A decomino in the magnetic field B = 2

· ■ ■ ·
■ ■ ■ ■
■ ■ · ·
■ ■ · ·

These unit squares have the origin at the picture's lower left corner. Bound the lowest eigenvalue λ₁ of the continuum (−i∇ − A)², with curl A = B and hard walls.

Bounds, including that on |A|, are rounded outwards (lower ones down, upper ones up). Percentages come from the printed bounds.

The flux is 2×10/2π = 3.18 quanta. Take A = B(0.1x − 0.5y + 0.9, 0.5x − 0.1y − 0.7).

hull corner | A/B | squared
(3, 4) | (−0.8, 0.4) | 0.8
(1, 4) | (−1, −0.6) | 1.36
(0, 3) | (−0.6, −1) | 1.36
(0, 0) | (0.9, −0.7) | 1.3
(2, 0) | (1.1, 0.3) | 1.3
(4, 2) | (0.3, 1.1) | 1.3
(4, 3) | (−0.2, 1) | 1.04

So |A| ≤ 1.17B, and by the triangle inequality no √λₙ moves faster than 1.17 per unit of B. If the bound so carried for level n exceeds Ritz value n − 1, Lehmann–Goerisch restores tight lower bounds below n. Each step thus spends at least one level. At B = 0, where Lehmann–Goerisch starts the chain from Liu's bound on a higher level, 3.1611 ≤ λ₁ ≤ 3.1616. Each row carries one bound to the next field, checks it against the Ritz value below it, and encloses λ₁ there.

at the old B | new B | carried bound | Ritz | λ₁
λ₂₁ ≥ 36.23 | 0.2 | (√36.23 − 0.234)² ≥ 33.46 | λ₂₀ ≤ 32.95 | 3.165 to 3.166
λ₂₀ ≥ 32.67 | 0.28 | (√32.67 − 0.0936)² ≥ 31.60 | λ₁₉ ≤ 31.24 | 3.168 to 3.170
λ₁₉ ≥ 30.98 | 0.38 | (√30.98 − 0.117)² ≥ 29.69 | λ₁₈ ≤ 29.33 | 3.175 to 3.176
λ₁₇ ≥ 28.75 | 0.46 | (√28.75 − 0.0936)² ≥ 27.75 | λ₁₆ ≤ 27.34 | 3.182 to 3.183
λ₁₆ ≥ 27.21 | 0.52 | (√27.21 − 0.0702)² ≥ 26.48 | λ₁₅ ≤ 26.22 | 3.188 to 3.189
λ₁₅ ≥ 26.04 | 0.64 | (√26.04 − 0.1404)² ≥ 24.62 | λ₁₄ ≤ 24.24 | 3.202 to 3.203
λ₁₄ ≥ 24.10 | 0.7 | (√24.10 − 0.0702)² ≥ 23.41 | λ₁₃ ≤ 23.02 | 3.210 to 3.211
λ₁₃ ≥ 22.91 | 0.78 | (√22.91 − 0.0936)² ≥ 22.02 | λ₁₂ ≤ 21.71 | 3.221 to 3.223
λ₁₂ ≥ 21.60 | 0.9 | (√21.60 − 0.1404)² ≥ 20.31 | λ₁₁ ≤ 20.07 | 3.241 to 3.243
λ₁₁ ≥ 19.98 | 1.02 | (√19.98 − 0.1404)² ≥ 18.74 | λ₁₀ ≤ 18.53 | 3.264 to 3.266
λ₁₀ ≥ 18.48 | 1.26 | (√18.48 − 0.2808)² ≥ 16.14 | λ₉ ≤ 15.97 | 3.318 to 3.320
λ₉ ≥ 15.92 | 1.36 | (√15.92 − 0.117)² ≥ 15.00 | λ₈ ≤ 14.84 | 3.344 to 3.346
λ₈ ≥ 14.75 | 1.46 | (√14.75 − 0.117)² ≥ 13.86 | λ₇ ≤ 13.74 | 3.372 to 3.373
λ₇ ≥ 13.71 | 1.68 | (√13.71 − 0.2574)² ≥ 11.87 | λ₆ ≤ 11.68 | 3.439 to 3.441
λ₆ ≥ 11.65 | 1.74 | (√11.65 − 0.0702)² ≥ 11.17 | λ₅ ≤ 11.07 | 3.459 to 3.461
λ₅ ≥ 11.00 | 1.94 | (√11.00 − 0.234)² ≥ 9.502 | λ₄ ≤ 9.412 | 3.530 to 3.532
λ₄ ≥ 9.319 | 2 | (√9.319 − 0.0702)² ≥ 8.895 | λ₃ ≤ 6.666 | 3.55368 to 3.55424

After 17 steps with 1331 quintic functions (5.7 s), 3.55368 ≤ λ₁ ≤ 3.55424, a width of 0.14% of the magnetic shift, which is about 3.55424 − 3.1611 = 0.39314. Also 4.726 ≤ λ₂ ≤ 4.728 and 6.664 ≤ λ₃ ≤ 6.666. The Landau bound λ₁ ≥ B reaches 56% of λ₁, and the diamagnetic bound, which is the field-free 3.1611, reaches 89%. Uncertified, the field-free state has the position covariance C ≈ [0.262, 0.185; 0.185, 0.504], so its shift B² det C/tr C ≈ 0.511 in the best linear gauge is 1.30 times the true one.